Ground-state energy of a 2:1 mixture of vortices with Z = 1 and 13 in 2 dimensions

Classical vortices of the species P and Q, with charges Z = 1 and 13, fill a plane in the proportions 2:1. The pair energy is −Z_i Z_j ln r. A rigid background of charge density −1 neutralizes them, so a formula unit takes the area 15. Bound E₀, the infimum of the energy per formula unit P₂Q over all periodic arrangements, with any cell.

Bounds are rounded outwards (lower ones down, upper ones up). Gaps and other differences come from the printed bounds.

Spread each charge over a disc of radius a. That can only lower the repulsions, and the smeared system's field energy is nonnegative. Undoing the self-energy and the change in the background's attraction leaves (Z²/2)(ln a − 1/4) − πZa²/4 per particle (Onsager, Lieb and Narnhofer). With one radius for all, the best area is ΣZ²/ΣZ = 171/15, so a = 1.905 and E₀ ≥ −9.03 (bounds use the unrounded a). It's better to let each cover just the background that it neutralizes, which gives Z²(½ ln a − 3/8):
species | a | bound per particle | number
P | 0.56419 | −0.661183 | 2
Q | 2.0342 | −3.370728 | 1
The sum is E₀ ≥ −4.6931.

Neutral crystals can coexist as thick slabs, and their energies add. The table gives Ewald energies per particle. It has the pure crystals and the best compounds tried (overall or for this composition), whose free parameters are tuned within a range.
formula | structure type | if unmixed | change | value, at most
P | triangular | – | – | −0.66055
Q | triangular | – | – | −3.26531
P₂Q | centred honeycomb | −1.52880 | −0.0052 | −1.53400
P₂Q | double rows (b/a = 2) | −1.52880 | 0.012 | −1.51669
P₂Q | snub square | −1.52880 | 0.61 | −0.91829
P₄Q | squares in squares | −1.18150 | −0.0054 | −1.18686
P₆Q | triangles in triangles | −1.03266 | −0.00063 | −1.03329
The lowest combination with the right composition is P₂Q, with E ≤ −4.6020. Here P₂Q is p6mm with a = 4.162, Q at (0, 0), P at (1/3, 2/3). This state is 0.0911 above the better smearing bound. Overlaps account (from unrounded values) for 19.6% (P–Q), and field energy for the rest.

More generally, replace each pair energy by a smooth h_ij(r) that is no larger. If the matrix of Fourier transforms ĥ_ij(k) is positive semidefinite, the sum of h over all pairs and self-pairs is a sum of squares over k, so keeping k = 0 alone gives E₀ ≥ [Σ n_i n_j ∫(h_ij − v_ij)/15 − Σ n_i h_ii(0)]/2, where n = 2, 1 and v_ij is the true pair energy. A semidefinite program takes h_ij as a Gaussian-smoothed pair energy plus a polynomial in r² times a Gaussian, and interval arithmetic verifies it. Its dual is the relaxed optimum, a set of neighbour shells (uncertified, and counted only above 0.02 neighbours) that no crystal need have. The uniform discs aren't among these functions, which is why a low degree can do worse. The table has the nearest shell of each kind of pair. Gaps are relative to ΣZ² = 171, the coupling of a formula unit.
method | P around P | Q around P | Q around Q | lower bound | gap | seconds (per Gaussian width)
one radius | – | – | – | −9.03 | 2.6% | –
own radii | – | – | – | −4.6931 | 0.053% | –
degree 3 | 8.42 at 1.18 | – | – | −5.247 | 0.38% | 0.6
degree 7 | 1.43 at 1.03 | 2.92 at 2.53 | 4.95 at 3.99 | −4.705 | 0.060% | 1.2
degree 15 | 1.33 at 1.05 | 2.82 at 2.51 | 4.56 at 3.97 | −4.6759 | 0.043% | 2.1
degree 25 | 1.45 at 1.06 | 2.75 at 2.51 | 4.59 at 3.96 | −4.6747 | 0.043% | 4.0
So −4.6747 ≤ E₀ ≤ −4.6020. For comparison, P₂Q has 3 P around P at 2.40, 3 Q around P at 2.40 and 6 Q around Q at 4.16.

Do the species mix? For one species with Z = 1 at density 1, the same method proves an energy ε of at least −0.6605588 per particle. By scaling, a fully separated state, whatever its crystals, has E ≥ Σ n Z²(ε + ¼ ln Z) ≥ −4.5865, and the pure crystals above give E ≤ −4.5864. The combination above is lower, so mixing saves between 0.0155 and 0.0883 per formula unit.